Density-matrix bounds for HAlB as the Al–H bond stretches, (5e, 6o)

The model geometry is Cs, with these bond lengths in Å: Al–B 2.14; Al–H 1.62. Angle: H–Al–B 128°. From there Al–H is set to r = 1.4, 1.62, 1.9, 2.3, 2.8, 3.2 and 4 Å, the pieces moving rigidly. At each point H is the Coulomb Hamiltonian of 5 electrons in the 6 natural orbitals of a ²A″ CASSCF/cc-pVDZ solution, with 7 inner orbitals (6 a′, 1 a″) kept full. This finite model is defined by its integrals in double precision, and its lower bounds say nothing about the continuum.

Orbitals at 1.62 Å (Cs labels; main atomic weights):
1 (a′): σ(Al–H); H 1s 55%, Al 3p 24%
2 (a′): mixed; B 2p 32%, B 2s 23%, Al 3s 21%
3 (a″): π(Al–B); B 2p 76%, Al 3p 23%
4 (a′): nonbonding; B 2p 42%, Al 3p 40%
5 (a″): π*(Al–B); Al 3p 72%, B 2p 24%
6 (a′): σ*(Al–H); H 1s 39%, Al 3p 39%

E(r) is H's lowest doublet eigenvalue, in millihartree (mEh) from −266.972 hartree. The correlation energy will mean its depth below Φ, the high-spin determinant of these orbitals with most weight in that state. How do the lower bounds hold up along this path, and what do they prove about its shape?

Energy bounds are rounded outwards (lower ones down, upper ones up). The gaps and percentages that follow come from the printed numbers.

⟨H⟩ is linear in the one- and two-electron density matrices (the moments), so its minimum under conditions that every state obeys is a lower bound, here certified in interval arithmetic. The minimizing moments are called the optimum. With annihilators a, occupations n = a†a and their total N, ⟨B†B⟩ ≥ 0 for any linear combination B of monomials aa (D), a†a† (Q) or a†a (G). For aaa (T1) or a†aa (T2), the three-electron terms cancel in ⟨B†B + BB†⟩ ≥ 0. With S_z = S = 1/2, the sum rules are ⟨X(N↑ − 3)⟩ = ⟨X(N↓ − 2)⟩ = ⟨XS₊⟩ = 0 for X = 1 or a†a.

Full CI gives the trial state Ψ (²A″), which is numerically exact, so the gaps below are the lower bounds' own slack.
r | natural occupations | weight of Φ | correlation energy | E ≤
1.4 Å | 1.98 1.71 0.98 0.28 0.03 0.02 | 0.82 | 74.7 | −61.177
1.62 Å | 1.98 1.72 0.98 0.27 0.03 0.02 | 0.82 | 75.8 | −76.294
1.9 Å | 1.96 1.73 0.98 0.26 0.04 0.03 | 0.82 | 79.3 | −66.550
2.3 Å | 1.91 1.72 0.98 0.27 0.08 0.04 | 0.80 | 88.3 | −37.960
2.8 Å | 1.86 1.52 0.98 0.48 0.10 0.05 | 0.66 | 119 | −9.727
3.2 Å | 1.87 1.20 0.99 0.80 0.07 0.06 | 0.46 | 188 | −2.592
4 Å | 1.88 1.06 1.00 0.94 0.07 0.06 | 0.38 | 241 | −2.291
At 3.2 Å and 4 Å, Φ is a poor reference. It may lie well above the Hartree–Fock determinant, which would make the relative gaps there look smaller.

Lower bounds, with each gap as a share of the correlation energy:
r | DQ | DQG | DQG+T1 | DQG+T1+T2
1.4 Å | −157.9 (129%) | −65.05 (5.2%) | −61.894 (0.96%) | −61.198 (0.028%)
1.62 Å | −180.2 (137%) | −80.39 (5.4%) | −77.113 (1.1%) | −76.320 (0.034%)
1.9 Å | −191.8 (158%) | −71.29 (6.0%) | −67.686 (1.4%) | −66.594 (0.055%)
2.3 Å | −204.4 (188%) | −44.52 (7.4%) | −39.923 (2.2%) | −38.067 (0.12%)
2.8 Å | −219 (176%) | −19.92 (8.6%) | −13.76 (3.4%) | −10.113 (0.32%)
3.2 Å | −214 (112%) | −9.80 (3.8%) | −5.42 (1.5%) | −2.833 (0.13%)
4 Å | −192.9 (79%) | −6.69 (1.8%) | −3.625 (0.55%) | −2.356 (0.027%)
mean seconds | 0.3 | 0.5 | 0.9 | 4.2

Next is the DQG optimum, uncertified. An eigenvalue is the least value of a condition's mean square over B with coefficients of norm 1 (– if above −10⁻⁵).
r | DQG gap | largest difference from Ψ's occupations | T1 eigenvalue | T2 eigenvalue | gap closed by T1
1.4 Å | 3.873 | 0.017 | −0.012 | −0.016 | 81%
1.62 Å | 4.096 | 0.018 | −0.012 | −0.017 | 80%
1.9 Å | 4.74 | 0.020 | −0.015 | −0.019 | 76%
2.3 Å | 6.56 | 0.030 | −0.021 | −0.026 | 70%
2.8 Å | 10.193 | 0.033 | −0.029 | −0.045 | 60%
3.2 Å | 7.208 | 0.062 | −0.029 | −0.041 | 61%
4 Å | 4.399 | 0.026 | −0.031 | −0.038 | 70%

At 1.62 Å, Ψ has the leading weights |221000⟩ 0.825, |201200⟩ 0.109, |211100⟩ 0.024 (digits are occupations of that point's natural orbitals, in order). The DQG optimum violates T2, for example on orbitals 2 [mixed], 3 [π(Al–B)], 4 [nonbonding] and 5 [π*(Al–B)]. Take B₁ = a†₄↓a₃↑a₂↑, B₂ = a†₂↓a₅↑a₂↑ and B₃ = a†₄↓a₅↑a₄↑ (braces are anticommutators).
rounded mean of | Ψ | DQG
{B₁†, B₁} = n₂↑n₃↑(1−n₄↓) + (1−n₂↑)(1−n₃↑)n₄↓ = n₄↓ + n₂↑n₃↑ − n₂↑n₄↓ − n₃↑n₄↓ | 0.836 | 0.832
{B₂†, B₂} = n₂↑(1−n₂↓)n₅↑ + (1−n₂↑)n₂↓(1−n₅↑) | 0.018 | 0.024
{B₃†, B₃} = n₄↑(1−n₄↓)n₅↑ + (1−n₄↑)n₄↓(1−n₅↑) | 0.010 | 0.009
{B₁†, B₂} = −[n₂↑ + (1−n₂↑)]a†₂↓a†₃↑a₅↑a₄↓ = −a†₂↓a†₃↑a₅↑a₄↓ | 0.112 | 0.137
{B₁†, B₃} = [(1−n₄↓) + n₄↓]a†₂↑a†₃↑a₅↑a₄↑ = a†₂↑a†₃↑a₅↑a₄↑ | −0.054 | −0.086
{B₂†, B₃} = [n₅↑ + (1−n₅↑)]a†₂↑a†₄↓a₄↑a₂↓ = a†₂↑a†₄↓a₄↑a₂↓ | −0.003 | −0.006
For B = B₁ − 3B₂ + 3B₃, the last column gives ⟨B†B + BB†⟩ = 0.832 + 9×0.024 + 9×0.009 − 6×0.137 − 6×0.086 + 18×0.006 = −0.101, against 0.146 in Ψ. Alone, this 3×3 block gives E ≥ −80.13, closing 6.3% of the gap.

That optimum also violates T1, for example on orbitals 2 [mixed], 3 [π(Al–B)], 4 [nonbonding] and 5 [π*(Al–B)]. Take B₁ = a₅↑a₄↓a₂↑ and B₂ = a₄↓a₃↑a₂↑.
rounded mean of | Ψ | DQG
{B₁†, B₁} = n₂↑n₄↓n₅↑ + (1−n₂↑)(1−n₄↓)(1−n₅↑) = 1 − n₂↑ − n₄↓ − n₅↑ + n₂↑n₄↓ + n₂↑n₅↑ + n₄↓n₅↑ | 0.0181 | 0.0226
{B₂†, B₂} = n₂↑n₃↑n₄↓ + (1−n₂↑)(1−n₃↑)(1−n₄↓) | 0.0098 | 0.0094
{B₁†, B₂} = −[n₂↑n₄↓ − (1−n₂↑)(1−n₄↓)]a†₅↑a₃↑ = (1 − n₂↑ − n₄↓)a†₅↑a₃↑ | 0.0119 | 0.0186
In the last column the cross term's size exceeds the Cauchy–Schwarz limit √(0.0226×0.0094) = 0.0146. For B = B₁ − B₂, ⟨B†B + BB†⟩ = 0.0226 + 0.0094 − 2×0.0186 = −0.0052, against 0.0041 in Ψ. Alone, this 2×2 block gives E ≥ −80.36, closing 0.7% of the gap.

At 2.8 Å, where the DQG gap is largest in mEh, Ψ has the leading weights |221000⟩ 0.660, |201200⟩ 0.151, |211100⟩ 0.065. The DQG optimum violates T1, for example on orbitals 3 [π(Al–B)] and 6 [π*(Al–B)]. For B = a₆↑a₃↓a₃↑, {B†, B} = n₃↑n₃↓n₆↑ + (1−n₃↑)(1−n₃↓)(1−n₆↑) = 1 − n₃↑ − n₃↓ − n₆↑ + n₃↑n₃↓ + n₃↑n₆↑ + n₃↓n₆↑ has the mean 0.006 in Ψ, but −0.009 in that optimum. Alone, this inequality gives E ≥ −19.85, closing 0.7% of the gap.

That optimum also violates T2, for example on orbitals 1 [mixed] and 3 [π(Al–B)]. For B = a†₁↓a₃↓a₃↑, {B†, B} = (1−n₁↓)n₃↑n₃↓ + n₁↓(1−n₃↑)(1−n₃↓) = n₁↓ − n₁↓n₃↑ − n₁↓n₃↓ + n₃↑n₃↓ has the mean 0.012 in Ψ, but −0.009 in that optimum. Alone, this inequality gives E ≥ −19.89, closing 0.3% of the gap.

At 4 Å, Ψ has the leading weights |221000⟩ 0.378, |201200⟩ 0.324, |211100⟩ 0.229. The DQG optimum violates T2, for example on orbitals 1 [on Al] and 3 [π(Al–B)]. For B = a†₁↓a₃↓a₃↑, {B†, B} = (1−n₁↓)n₃↑n₃↓ + n₁↓(1−n₃↑)(1−n₃↓) = n₁↓ − n₁↓n₃↑ − n₁↓n₃↓ + n₃↑n₃↓ has the mean 0.006 in Ψ, but −0.016 in that optimum. Alone, this inequality, the better of two tried, gives E ≥ −6.50, closing 4.3% of the gap.

One point's lower bound and another's upper bound enclose E(4 Å) − E(1.62 Å), which the trial energies put at 74.003.
conditions | at least | at most | width over that
DQG | −6.69 − (−76.294) = 69.604 | −2.291 − (−80.39) = 78.099 | 11%
DQG+T1 | −3.625 − (−76.294) = 72.669 | −2.291 − (−77.113) = 74.822 | 2.9%
DQG+T1+T2 | −2.356 − (−76.294) = 73.938 | −2.291 − (−76.320) = 74.029 | 0.12%
DQG proves that 1.62 Å is the lowest of these points in this orbital space, whereas DQ cannot rule out 1.4 Å, 1.9 Å, 2.3 Å, 2.8 Å, 3.2 Å or 4 Å.